Cutting a ring of 9 sites into fragments: lower bounds in the Hubbard model

The nine sites have one orbital each, and the nine bonds are 1–2–…–9 and 1–9. The Hamiltonian is H = −t Σ hᵢⱼ + U Σ nᵢ↑nᵢ↓, where hᵢⱼ = Σσ (c†ᵢσ cⱼσ + h.c.) hops along a bond. Here t = −1 and U = 2, so energies are in units of |t|.

We bound E₀, the lowest energy of this finite lattice model with seven electrons, using interacting pieces of at most four sites.

Bounds are rounded outwards (lower ones down, upper ones up, after a tiny safety margin that can shift even round values), unless marked “about”. Gaps and percentages come from the printed numbers.

From above, the best determinant found gives −7.884 and a Lanczos vector of spin 1/2 over 10,584 determinants gives E₀ ≤ −8.352, with a hopping energy of −10.1. For a lower bound, put xᵢ = nᵢ − 1 and qᵢ = xᵢ²/2. Since Σxᵢ = −2, the on-site terms equal 2Σqᵢ − 2, and any multiple μ(Σxᵢ + 2) can be subtracted. If H is cut into pieces, E₀ is at least the sum of their lowest eigenvalues, each taken over all electron numbers N and spins S (Anderson's bound).

Start with the bonds. Each term is shared equally among those of the nine pieces that contain it. Here μ = −2.4, which leaves a constant of 2.8. Like pieces share a row.

piece | how many | N, S | energy ≥
h₁₂ + q₁ + q₂ + 1.2(x₁ + x₂) | 9 | 1, 1/2 | −1.701

So E₀ ≥ 2.8 − 9×1.701 = −12.509.

The next table tunes the shares, then adds a free-electron piece that spans the whole graph (its minimum is −Σ|one-electron levels|), and then lets overlapping pieces trade terms Sᵢ·Sⱼ, xᵢxⱼ and longer hops that cancel in the sum. Each entry has its own tuned μ.

pieces | how many | sites in each | equal | tuned | free piece | trades | gap/hopping energy | seconds
bonds | 9 | 2 | −11.809 | −11.809 | −9.914 | −9.914 | 15% | 0.08
stars (a site and its neighbours) | 9 | 3 | −10.423 | −10.170 | −9.552 | −9.033 | 6.7% | 0.1
connected sets of four | 9 | 4 | −9.675 | −9.342 | −9.219 | −8.847 | 4.9% | 0.2

For the connected sets of four, the three steps remove 25%, 9% and 28% of the equal shares' gap. Without the free piece, the tuned bonds do worse than simply dropping U, which gives about −10.52.

Here is a whole certificate on the connected sets of four, with the shares from the column “trades” rounded. Here μ = −1.24, which leaves a constant of 0.48. Copies are images under the symmetries of H. A piece's slack is its mean in the symmetry-averaged trial state less its bound.

piece | copies | N, S | energy ≥ | slack
0.23(h₁₂ + h₃₄) + 0.13(h₁₃ + h₂₄) + 0.06h₁₄ + 0.28h₂₃ + 0.15(q₁ + q₄) + 0.85(q₂ + q₃) + 0.06(x₁ + x₄) + 0.5(x₂ + x₃) − 0.11(x₁x₂ + x₃x₄) + 0.22x₂x₃ − 0.09(S₁·S₂ + S₃·S₄) + 0.18S₂·S₃ | 9 | 4, 0 | −0.604 | 0.038
0.26(h₁₂ + h₁₉ + h₂₃ + h₃₄ + h₄₅ + h₅₆ + h₆₇ + h₇₈ + h₈₉) − 0.26(h₁₃ + h₁₈ + h₂₄ + h₂₉ + h₃₅ + h₄₆ + h₅₇ + h₆₈ + h₇₉) − 0.06(h₁₄ + h₁₇ + h₂₅ + h₂₈ + h₃₆ + h₃₉ + h₄₇ + h₅₈ + h₆₉) + 0.12(x₁ + x₂ + x₃ + x₄ + x₅ + x₆ + x₇ + x₈ + x₉) | 1 | free | −3.908 | 0.169

So E₀ ≥ 0.48 − 9×0.604 − 3.908 = −8.864. The slacks of all copies add up to 0.511, which is this certificate's gap up to rounding, and 67% of that lies in the piece on {1, 2, 3, 4} and its images. The best entry in the table of all the cuts gives −8.847 ≤ E₀ ≤ −8.352.